Choosing moments to bound the energy of o-xylylene in the Hubbard model

The molecule is C₈H₈, with the SMILES C=C1C=CC=CC1=C. Its eight carbons, numbered in that order, have one π orbital each, and the eight bonds are 1–2–…–8 and 2–7. The Hamiltonian is H = −t Σ hᵢⱼ + U Σ nᵢ↑nᵢ↓, where hᵢⱼ = Σσ (c†ᵢσ cⱼσ + h.c.) hops along a bond. Here t = 1 and U = 1.5, so energies are in units of t.

E₀ is the lowest energy of this finite lattice model with eight π electrons. Which of 10 families of constraints raise a lower bound on it most cheaply?

Bounds are rounded outwards (lower ones down, upper ones up), and in the table of candidates, shares between 1.5% and 2% are rounded down. Unless stated otherwise, gaps and percentages come from the printed numbers.

The Hückel levels are ±2.1935, ±1.2950, ±1.1935 and ±0.2950, so eight free electrons close a shell below a gap of 0.5900, at a total of −9.95. With the interaction, the best determinant found, which breaks spin symmetry with |n↑ − n↓| up to 0.52, gives E₀ ≤ −6.98732, and a Lanczos vector of spin 0 over 4900 determinants gives E₀ ≤ −7.35143. Their difference, 0.36411, serves as the correlation energy.

A ground state makes the matrix ⟨A†B⟩ positive semidefinite for A, B in any list of operators, and has ⟨A†(Σnᵢ − 8)⟩ = 0, so the least ⟨H⟩ under these conditions is a lower bound. The first list has 1, cᵢσ, nᵢ, nᵢ↑nᵢ↓, cᵢ↑cᵢ↓, the spins Sᵢ and their adjoints. Averaging over spin rotations, particle–hole conjugation and the symmetry (1↔8, 2↔7, 3↔6, 4↔5) leaves 78 unknown moments, and the bound is −9.95397, which up to rounding is no better than dropping the interaction. No state has the optimal moments found. They make atom 2 empty, single and double with probabilities p₀ = 0.000, p₁ = 1.000 and p₂ = 0.000, for which Cauchy–Schwarz limits √(⟨h₁₂⟩² + ⟨h₂₃⟩² + ⟨h₂₇⟩²) to √(8p₁)(√p₀ + √p₂) = 0.00, yet they have √(1.550² + 0.953² + 0.775²) = 1.98.

At atom 2 the equations of motion are
  [c₂↑, H] = −c₁↑ − c₃↑ − c₇↑ + 1.5n₂↓c₂↑,
  [n₂↓c₂↑, H] = 1.5n₂↓c₂↑ − (n₂↓c₁↑ − S⁻₂c₁↓ + c†₁↓c₂↑c₂↓) − (n₂↓c₃↑ − S⁻₂c₃↓ + c†₃↓c₂↑c₂↓) − (n₂↓c₇↑ − S⁻₂c₇↓ + c†₇↓c₂↑c₂↓).
They suggest some of these 10 candidates, each taken together with adjoints, spin-rotated images and i ↔ j:
- Hubbard operators: nᵢ↓cᵢ↑ on the 8 atoms
- bond hops: c†ᵢσ cⱼσ′ on the 8 bonds
- spin-dressed electrons: Sᶻᵢcⱼ↑ + S⁻ᵢcⱼ↓ on the 8 bonds
- pair-dressed holes: c†ⱼ↓cᵢ↑cᵢ↓ on the 8 bonds
- spin twists: Sᵢ×Sⱼ on the 8 bonds
- assisted hops: Σσ (nᵢ,−σ − ½)c†ᵢσ cⱼσ on the 8 bonds
- distant spin dressings: Sᶻᵢcₖ↑ + S⁻ᵢcₖ↓ on the 10 pairs i, k two bonds apart
- distant pairs: cᵢσ cₖσ′ on the 10 pairs i, k two bonds apart
- three-site density matrices: ρ ⪰ 0 on the 10 connected triples
- four-site density matrices: ρ ⪰ 0 on the 13 connected sets of four

Each round tries every candidate left. The table gives the share of the remaining gap that it closes, and in brackets the moments that it adds. Of those that close at least 2% and a third of the round's largest share, the best per added moment is kept. A row ends when its family is kept. We stop after six rounds. Figures for sets whose bounds aren't printed use unrounded values.

candidate | round 1 | round 2 | round 3 | round 4 | round 5 | round 6
Hubbard operators | 90% (22)
bond hops | 78% (83) | 0% (83) | 7% (78) | 3% (68) | 6% (19) | 5% (19)
spin-dressed electrons | 0% (55) | 56% (74)
pair-dressed holes | 50% (45) | 10% (69) | 9% (115) | 5% (153) | 27% (59)
spin twists | 0% (16) | 0% (16) | 1.6% (16) | 1% (16) | 1% (4) | 0.1% (4)
assisted hops | 41% (161) | 0% (156) | 0% (156) | 0% (156) | <0.1% (34) | 0% (34)
distant spin dressings | 0% (77) | 43% (107) | 51% (167)
distant pairs | 0% (90) | 0% (80) | 1% (80) | 0% (72) | 0% (36) | 0% (36)
three-site density matrices | 67% (185) | 7% (170) | 16% (145) | 3% (135) | 0% (0) | 0% (0)
four-site density matrices | 94% (2702) | 67% (2682) | 50% (2621) | 33% (2533)

round | added | moments | largest block | seconds for the kept set | E₀ ≥ | gap/correlation energy
1 | Hubbard operators | 100 | 8 | 0.02 | −7.60335 | 69%
2 | spin-dressed electrons | 174 | 16 | 0.03 | −7.46189 | 30%
3 | distant spin dressings | 341 | 26 | 0.06 | −7.40583 | 15%
4 | four-site density matrices | 2874 | 26 | 9.9 | −7.38795 | 10%
5 | pair-dressed holes | 2933 | 34 | 10 | −7.37817 | 7.3%
6 | bond hops | 2952 | 34 | 11 | −7.37696 | 7.0%

The spin-dressed electrons work together with the Hubbard operators: they raise the bound by under 0.001 in round 1, but by 0.14146 in round 2. Once the Hubbard operators are in, the gain from four-site density matrices falls from 2.438 to 0.170. Leaving one family out of the final set multiplies its gap by 1.89 (Hubbard operators), 1.90 (spin-dressed electrons), 1.67 (distant spin dressings), 1.78 (four-site density matrices), 1.35 (pair-dressed holes) and 1.05 (bond hops).

Here are some uncertified moments of the optima found, beside the symmetry-averaged trial state's. Spin correlations are left out where the energy needn't fix them yet.

moment | round 1 | round 2 | round 6 | trial state
⟨n₁↑n₁↓⟩ | 0.107 | 0.134 | 0.145 | 0.152
⟨n₂↑n₂↓⟩ | 0.185 | 0.197 | 0.202 | 0.203
⟨n₃↑n₃↓⟩ | 0.156 | 0.174 | 0.187 | 0.190
⟨n₄↑n₄↓⟩ | 0.168 | 0.183 | 0.190 | 0.194
⟨h₁₂⟩ | 1.378 | 1.408 | 1.420 | 1.439
⟨h₂₃⟩ | 1.002 | 0.978 | 0.959 | 0.939
⟨h₂₇⟩ | 0.806 | 0.803 | 0.804 | 0.799
⟨h₃₄⟩ | 1.378 | 1.426 | 1.465 | 1.482
⟨h₄₅⟩ | 1.133 | 1.097 | 1.059 | 1.050
⟨S₁·S₂⟩ | – | −0.305 | −0.296 | −0.299
⟨S₂·S₃⟩ | – | −0.157 | −0.124 | −0.116
⟨S₂·S₇⟩ | – | −0.100 | −0.084 | −0.083
⟨S₃·S₄⟩ | – | −0.310 | −0.300 | −0.301

The mean occupations per one-electron orbital, each rounded on its own, are:

level | round 1 | round 2 | round 6 | trial state
−2.1935 | 1.986 | 1.979 | 1.978 | 1.978
−1.2950 | 1.960 | 1.965 | 1.965 | 1.966
−1.1935 | 1.954 | 1.960 | 1.958 | 1.956
−0.2950 | 1.618 | 1.746 | 1.806 | 1.840
0.2950 | 0.382 | 0.254 | 0.194 | 0.160
1.1935 | 0.046 | 0.040 | 0.042 | 0.044
1.2950 | 0.039 | 0.035 | 0.035 | 0.034
2.1935 | 0.014 | 0.021 | 0.022 | 0.022

With the multipliers checked in interval arithmetic, the families kept give −7.37696 ≤ E₀ ≤ −7.35143. For other values of U, here is the bracket with the first list and Hubbard operators, and the share of it that one more family closes. Families that would need 1800 moments or more in the original model are left out.

U | 1 | 2 | 4 | 8 | 16
E₀ ≤ | −8.132 | −6.652 | −4.573 | −2.610 | −1.359
E₀ ≥ | −8.266 | −7.025 | −5.294 | −3.404 | −1.903
bond hops | 0% | 0% | 0.2% | 1% | 1%
spin-dressed electrons | 55% | 56% | 55% | 56% | 59%
pair-dressed holes | 12% | 9% | 7% | 5% | 2%
spin twists | 0% | 0% | 0% | 0% | 0%
assisted hops | 0% | 0% | 0% | 0% | 0%
distant spin dressings | 46% | 40% | 30% | 20% | 10%
distant pairs | 0% | 0% | 0% | 0% | 0%
three-site density matrices | 5% | 10% | 20% | 32% | 42%